A two-dimensional donor in a magnetic field, with a flux line: moment bounds

In effective atomic units H = ½(p + A)² − 1/r in the continuum plane, with A_φ = ½r + 0.25/r and no spin. Enclose E, the lowest level that goes as e^(imφ) with m = 0 and vanishes at the origin.

Bounds are rounded outwards (lower ones down, upper ones up). Gaps and percentages come from the printed numbers.

The radial potential is 0.03125/r² − 1/r + 0.125 + 0.125r². Without the charge, the lowest radial function is g = r^(1/4) exp(−0.25r²), at 0.75. Write E = 0.75 − b. Then b > 0, and dropping the r² term gives b ≤ 109/72.

The true radial function ψ is positive, so μⱼ = ∫rʲgψ dr are moments of a positive measure. Testing the equation against rʲg gives (b + ½j)μⱼ₊₁ = μⱼ + ½j(j + 1/2)μⱼ₋₁. From μ₀ = 1,
  μ₁ = 1/b
  μ₂ = (μ₁ + (3/4)μ₀)/(b + 0.5) = (4 + 3b)/[2b(1 + 2b)]
  μ₃ = (μ₂ + (5/2)μ₁)/(b + 1) = (9 + 13b)/[2b(1 + 2b)(1 + b)]
  μ₄ = (μ₃ + (21/4)μ₂)/(b + 1.5) = (120 + 199b + 63b²)/[4b(1 + 2b)(1 + b)(3 + 2b)]
  μ₅ = (μ₄ + 9μ₃)/(b + 2) = (606 + 1225b + 531b²)/[4b(1 + 2b)(1 + b)(3 + 2b)(2 + b)]
  μ₆ = (μ₅ + (55/4)μ₄)/(b + 2.5) = (15624 + 33390b + 19999b² + 3465b³)/[8b(1 + 2b)(1 + b)(3 + 2b)(2 + b)(5 + 2b)]

So every Hankel determinant of the moments is positive. Each is cleared of positive factors here, and solved within the interval left so far.
  μ₀μ₂ − μ₁²: −2 + 3b² > 0, so b ≥ 0.81649.
  μ₁μ₃ − μ₂²: 2 + 22b + 19b² − 9b³ > 0, which gains nothing at this precision.
  3×3, from μ₀ to μ₄: −4 − 98b − 225b² − 63b³ + 157b⁴ + 81b⁵ > 0, so b ≥ 1.2254.
  3×3, from μ₁ to μ₅: 108 + 1824b + 8990b² + 17017b³ + 11058b⁴ − 3324b⁵ − 6524b⁶ − 1917b⁷ > 0, which gains nothing at this precision.
  4×4, from μ₀ to μ₆: 6480 + 85824b + 410232b² + 922232b³ + 753184b⁴ − 935472b⁵ − 2823735b⁶ − 2487902b⁷ − 336477b⁸ + 1001820b⁹ + 796407b¹⁰ + 248442b¹¹ + 28917b¹² > 0, so b ≥ 1.3614.

To illustrate, take b a little off the final result. At b = 1.4, μ₁ to μ₇ are 0.71428571, 0.77067669, 1.0651629, 1.7624881, 3.3379277, 7.0697793 and 16.399857, and the matrix from μ₁ has pivots 0.714, 0.234, 0.140 and −0.0015. So that is excluded.

Exact root isolation continues this, with abs(b) taken at the last upper bound:
last moment | degree in b | b ≥ | b ≤ | gap/abs(b) | seconds
μ₂ | 2 | 0.81 | 1.52 | 0.51 | <0.001
μ₃ | 3 | 0.81 | 1.52 | 0.51 | 0.001
μ₄ | 5 | 1.22 | 1.52 | 0.22 | 0.002
μ₅ | 7 | 1.22 | 1.52 | 0.22 | 0.003
μ₆ | 12 | 1.36 | 1.52 | 0.12 | 0.005
μ₇ | 14 | 1.361 | 1.400 | 0.028 | 0.006
μ₈ | 20 | 1.384 | 1.400 | 0.012 | 0.01
μ₉ | 22 | 1.3840 | 1.3883 | 0.0031 | 0.02
μ₁₀ | 30 | 1.3866 | 1.3883 | 0.0012 | 0.03
μ₁₁ | 33 | 1.38669 | 1.38712 | 3.1e-4 | 0.04
μ₁₂ | 42 | 1.38696 | 1.38712 | 1.2e-4 | 0.09
μ₁₃ | 45 | 1.386967 | 1.387007 | 2.9e-5 | 0.1
μ₁₄ | 56 | 1.386993 | 1.387007 | 1.0e-5 | 0.2
So −0.637007 ≤ E ≤ −0.636993. First-order theory gives b ≈ √0.5·Γ(3/4)/Γ(5/4) ≈ 0.9560, which understates the binding by 31%.